Choosing moments to bound the energy of sesquifulvalene in the Hubbard model

The molecule is C₁₂H₁₀, with the SMILES C1=CC=CC(=C2C=CC=C2)C=C1. Its 12 carbons, numbered in that order, have one π orbital each, and the 13 bonds are 1–2–…–10, 11–12, 1–12, 5–11 and 6–10. The Hamiltonian is H = −t Σ hᵢⱼ + U Σ nᵢ↑nᵢ↓, where hᵢⱼ = Σσ (c†ᵢσ cⱼσ + h.c.) hops along a bond. Here t = 1 and U = 6, so energies are in units of t.

E₀ is the lowest energy of this finite lattice model with 12 π electrons. Which of nine families of constraints raise a lower bound on it most cheaply?

Bounds are rounded outwards (lower ones down, upper ones up), and in the table of candidates, shares between 1.5% and 2% are rounded down. Unless stated otherwise, gaps and percentages come from the printed numbers.

The Hückel levels are −2.284, −1.893, −1.354, −1.247, −0.618, −0.570, 0.445, 0.473, 1.465, 1.618, 1.802 and 2.162, so 12 free electrons close a shell below a gap of 1.015, at a total of −15.93. With the interaction, the best determinant found, which breaks spin symmetry with |n↑ − n↓| up to 0.94, gives E₀ ≤ −3.628, and a Lanczos vector of spin 0 over 853,776 determinants gives E₀ ≤ −5.137. Their difference, 1.509, serves as the correlation energy.

A ground state makes the matrix ⟨A†B⟩ positive semidefinite for A, B in any list of operators, and has ⟨A†(Σnᵢ − 12)⟩ = 0, so the least ⟨H⟩ under these conditions is a lower bound. The first list has 1, cᵢσ, nᵢ, nᵢ↑nᵢ↓, cᵢ↑cᵢ↓, the spins Sᵢ and their adjoints. Averaging over spin rotations and the four permutations of the atoms that preserve H leaves 219 unknown moments, and the bound is −15.367. No state has the optimal moments found. They make atom 5 empty, single and double with probabilities p₀ = 0.000, p₁ = 1.000 and p₂ = 0.000, for which Cauchy–Schwarz limits √(⟨h₄₅⟩² + ⟨h₅₆⟩² + ⟨h₅,₁₁⟩²) to √(8p₁)(√p₀ + √p₂) = 0.00, yet they have √(0.935² + 1.268² + 0.935²) = 1.83.

At atom 5 the equations of motion are
  [c₅↑, H] = −c₄↑ − c₆↑ − c₁₁↑ + 6n₅↓c₅↑,
  [n₅↓c₅↑, H] = 6n₅↓c₅↑ − (n₅↓c₄↑ − S⁻₅c₄↓ + c†₄↓c₅↑c₅↓) − (n₅↓c₆↑ − S⁻₅c₆↓ + c†₆↓c₅↑c₅↓) − (n₅↓c₁₁↑ − S⁻₅c₁₁↓ + c†₁₁↓c₅↑c₅↓).
They suggest some of these nine candidates, each taken together with adjoints, spin-rotated images and i ↔ j:
- Hubbard operators: nᵢ↓cᵢ↑ on the 12 atoms
- bond hops: c†ᵢσ cⱼσ′ on the 13 bonds
- spin-dressed electrons: Sᶻᵢcⱼ↑ + S⁻ᵢcⱼ↓ on the 13 bonds
- charge-dressed electrons: nᵢcⱼ↑ on the 13 bonds
- electron triples: cᵢ↑cᵢ↓cⱼ↑ on the 13 bonds
- exchange operators: Sᵢ·Sⱼ on the 13 bonds
- distant spin dressings: Sᶻᵢcₖ↑ + S⁻ᵢcₖ↓ on the 16 pairs i, k two bonds apart
- distant hops: c†ᵢσ cₖσ′ on the 16 pairs i, k two bonds apart
- two-site density matrices: ρ ⪰ 0 on the 13 bonds

Each round tries every candidate left. The table gives the share of the remaining gap that it closes, and in brackets the moments that it adds. Of those that close at least 2% and a third of the round's largest share, the best per added moment is kept. A row ends when its family is kept. Nothing tried in round 5 reaches 2%, so we stop there. Figures for sets whose bounds aren't printed use unrounded values.

candidate | round 1 | round 2 | round 3 | round 4 | round 5
Hubbard operators | 84% (85) | 72% (63)
bond hops | 80% (302) | 66% (288) | 0% (288) | 8% (263) | 0.4% (228)
spin-dressed electrons | 0% (242) | 35% (220) | 53% (321)
charge-dressed electrons | 68% (242) | 43% (220) | 15% (321) | 1.7% (506) | 1.8% (700)
electron triples | 0% (167) | 11% (151) | 0% (151) | <0.1% (142) | 0% (142)
exchange operators | 0% (147) | 0% (147) | 0% (147) | 0% (147) | 0% (128)
distant spin dressings | 0% (319) | 21% (319) | 22% (409) | 39% (634)
distant hops | 1.9% (380) | 17% (380) | 0% (364) | 13% (328) | <0.1% (289)
two-site density matrices | 43% (22)

round | added | moments | largest block | seconds for the kept set | E₀ ≥ | gap/correlation energy
1 | two-site density matrices | 241 | 14 | 0.3 | −10.956 | 386%
2 | Hubbard operators | 304 | 14 | 0.3 | −6.760 | 108%
3 | spin-dressed electrons | 625 | 28 | 0.4 | −5.894 | 50%
4 | distant spin dressings | 1259 | 44 | 2.2 | −5.599 | 31%

The spin-dressed electrons work together with the two-site density matrices: they raise the bound by under 0.001 in round 1, but by 2.027 in round 2. Once the Hubbard operators are in, the gain from bond hops falls from 3.822 to under 0.001. Leaving one family out of the final set multiplies its gap by 1.00 (two-site density matrices), 7.5 (Hubbard operators), 2.8 (spin-dressed electrons) and 1.64 (distant spin dressings).

Here are some uncertified moments of the optima found, beside the symmetry-averaged trial state's. Some spin correlations are left out.

moment | round 1 | round 2 | round 4 | trial state
⟨n₁⟩ | 0.999 | 1.000 | 1.001 | 0.999
⟨n₃⟩ | 0.998 | 1.000 | 1.001 | 1.000
⟨n₄⟩ | 0.999 | 1.000 | 1.000 | 0.998
⟨n₅⟩ | 0.997 | 0.999 | 0.999 | 0.998
⟨n₆⟩ | 1.004 | 1.001 | 0.998 | 0.995
⟨n₇⟩ | 1.002 | 1.000 | 1.000 | 1.005
⟨n₈⟩ | 1.002 | 1.000 | 0.998 | 1.001
⟨n₁↑n₁↓⟩ | 0.058 | 0.059 | 0.060 | 0.057
⟨n₃↑n₃↓⟩ | 0.058 | 0.060 | 0.060 | 0.058
⟨n₄↑n₄↓⟩ | 0.056 | 0.057 | 0.060 | 0.057
⟨n₅↑n₅↓⟩ | 0.052 | 0.074 | 0.076 | 0.072
⟨n₆↑n₆↓⟩ | 0.060 | 0.075 | 0.073 | 0.068
⟨n₇↑n₇↓⟩ | 0.059 | 0.056 | 0.057 | 0.060
⟨n₈↑n₈↓⟩ | 0.059 | 0.060 | 0.056 | 0.057
⟨h₁₂⟩ | 1.245 | 0.889 | 0.864 | 0.985
⟨h₁,₁₂⟩ | 1.243 | 0.886 | 0.741 | 0.530
⟨h₃₄⟩ | 1.225 | 0.900 | 0.879 | 0.987
⟨h₄₅⟩ | 1.051 | 0.821 | 0.711 | 0.523
⟨h₅₆⟩ | 1.224 | 0.744 | 0.745 | 0.922
⟨h₆₇⟩ | 1.026 | 0.819 | 0.674 | 0.477
⟨h₇₈⟩ | 1.185 | 0.898 | 0.858 | 1.028
⟨S₁·S₂⟩ | – | – | −0.451 | −0.547
⟨S₁·S₁₂⟩ | – | – | −0.339 | −0.178
⟨S₃·S₄⟩ | – | – | −0.452 | −0.547
⟨S₄·S₅⟩ | – | – | −0.295 | −0.164
⟨S₅·S₆⟩ | – | – | −0.286 | −0.464
⟨S₆·S₇⟩ | – | – | −0.284 | −0.127

With the multipliers checked in interval arithmetic, the families kept give −5.599 ≤ E₀ ≤ −5.137. For other values of U, here is the bracket with the first list and Hubbard operators, and the share of it that one more family closes.

U | 1 | 2 | 4 | 8 | 16
E₀ ≤ | −13.060 | −10.574 | −7.049 | −3.999 | −2.080
E₀ ≥ | −13.244 | −11.246 | −8.548 | −5.527 | −3.094
bond hops | 0% | 0.1% | 0% | 0% | 0%
spin-dressed electrons | 55% | 56% | 52% | 55% | 61%
charge-dressed electrons | 24% | 13% | 13% | 16% | 14%
electron triples | 0% | 0% | 0% | 0% | 0%
exchange operators | 0% | 0% | 0% | 0% | 0%
distant spin dressings | 50% | 41% | 26% | 18% | 10%
distant hops | 0% | 0% | 0% | 0% | 0%
two-site density matrices | 0% | 0% | 0% | 0% | 0%